Quenched free energy of a disordered three-leg Ising ladder

Ising spins ± sit on an infinite three-leg ladder. A step adds a row of three, with weight x for each equal pair along a leg, u if its first two spins are equal and v if its last two are. Steps are independently of type A with v = 3 or B with v = 1, equally likely, and x = 2 and u = 2 throughout. Bound γ = lim ⟨ln Z⟩/N = −βf per step.

Bounds are rounded outwards (lower ones down, upper ones up), as are the least and greatest ratios below. Gaps come from the printed numbers.

The state is the last row up to reversal of all spins, +++, ++−, +−− or +−+. From the old state (row) to the new (column), the transfer matrices are A = [54 12 18 6; 36 18 18 6; 36 12 27 6; 36 12 18 9] and B = [18 12 6 6; 12 18 6 6; 12 12 9 6; 12 12 6 9].

By Jensen, averaging Z itself bounds γ from above: (1/2)A + (1/2)B = [36 12 12 6; 24 18 12 6; 24 12 18 6; 24 12 12 9] has the characteristic polynomial λ⁴ − 81λ³ + 1260λ² − 6804λ + 11664 and top eigenvalue 33 + 3√97 ≈ 62.5466, so γ ≤ 4.1360. Multiplying each type's matrix by some c > 0 only adds ⟨ln c⟩ to γ, but can improve this annealed bound (Morita). Annealing shifts the types' frequencies to 0.677 and 0.323, and c = (1, 2) counters that. It gives [90 36 30 18; 60 54 30 18; 60 36 45 18; 60 36 30 27]/2, with eigenvalue 82.8377, and subtracting (1/2) ln 2 leaves γ ≤ 4.0704. Such weights on runs of 2, 3 and 4 steps give 4.0701337, 4.0701333 and 4.0701333. From below, ln Z is convex in the entries' logarithms, so each entry may be replaced by its geometric mean: [31.177 12 10.392 6; 20.785 18 10.392 6; 20.785 12 15.588 6; 20.785 12 10.392 9] has eigenvalue 56.6525, and γ ≥ 4.0369.

End the product of matrices with the column e = (1, 1, 1, 1), which doesn't change γ. A step M after the k steps W multiplies Z by a weighted mean of the ratios of WMe's components to We's, whatever came earlier. So the mean logarithms of the least and greatest ratio bound γ.
k = 0: Ae = (90, 78, 81, 75): 75 to 90; Be = (42, 42, 39, 39): 39 to 42. So (1/2) ln 75 + (1/2) ln 39 ≤ γ ≤ (1/2) ln 90 + (1/2) ln 42, or 3.990 ≤ γ ≤ 4.119.
k = 1: AAe = (7704, 6552, 6813, 6309): 84 to 428/5; ABe = (3708, 3204, 3303, 3069): 367/9 to 206/5; BAe = (3492, 3420, 3195, 3177): 570/7 to 582/7; BBe = (1728, 1728, 1593, 1593): 531/13 to 288/7. So (1/4) ln 84 + (1/4) ln(367/9) + (1/4) ln(570/7) + (1/4) ln(531/13) ≤ γ ≤ (1/4) ln(428/5) + (1/4) ln(206/5) + (1/4) ln(582/7) + (1/4) ln(288/7), or 4.062 ≤ γ ≤ 4.077.
k = 2: AAAe = (655128, 555768, 577773, 535383): 84.804 to 85.038; AABe = (316548, 269028, 279531, 259011): 41.029 to 41.089; ABAe = (306180, 263844, 272079, 252855): 7329/89 to 82.573; ABBe = (152280, 131544, 135513, 125955): 41.027 to 41.068; BAAe = (296028, 289116, 270243, 268731): 8031/95 to 8223/97; BABe = (143424, 140400, 131085, 130383): 2913/71 to 3984/97; BBAe = (142128, 141696, 130761, 130707): 82 to 329/4; BBBe = (70956, 70956, 65367, 65367): 2421/59 to 657/16. The unrounded ratios give 4.0690 ≤ γ ≤ 4.0710.

Gaps are relative to the plain annealed bound's excess over the last row's midpoint, 0.0659.
k | sequences | γ ≥ | γ ≤ | gap | time
2 | 8 | 4.0690 | 4.0710 | 3.0% | <0.01 s
3 | 16 | 4.06998 | 4.07026 | 0.42% | <0.01 s
4 | 32 | 4.070113 | 4.070150 | 0.056% | <0.01 s
5 | 64 | 4.0701305 | 4.0701356 | 0.0077% | <0.01 s
6 | 128 | 4.07013286 | 4.07013356 | 0.0011% | <0.01 s

The periodic chain AB = [1404 1152 594 558; 1152 1044 522 486; 1188 1044 567 504; 1116 972 504 477] grows at 4.0636 per step, below γ. Long pure stretches, with eigenvalues 84.9445 and (45 + 9√17)/2, give 4.0784, above γ.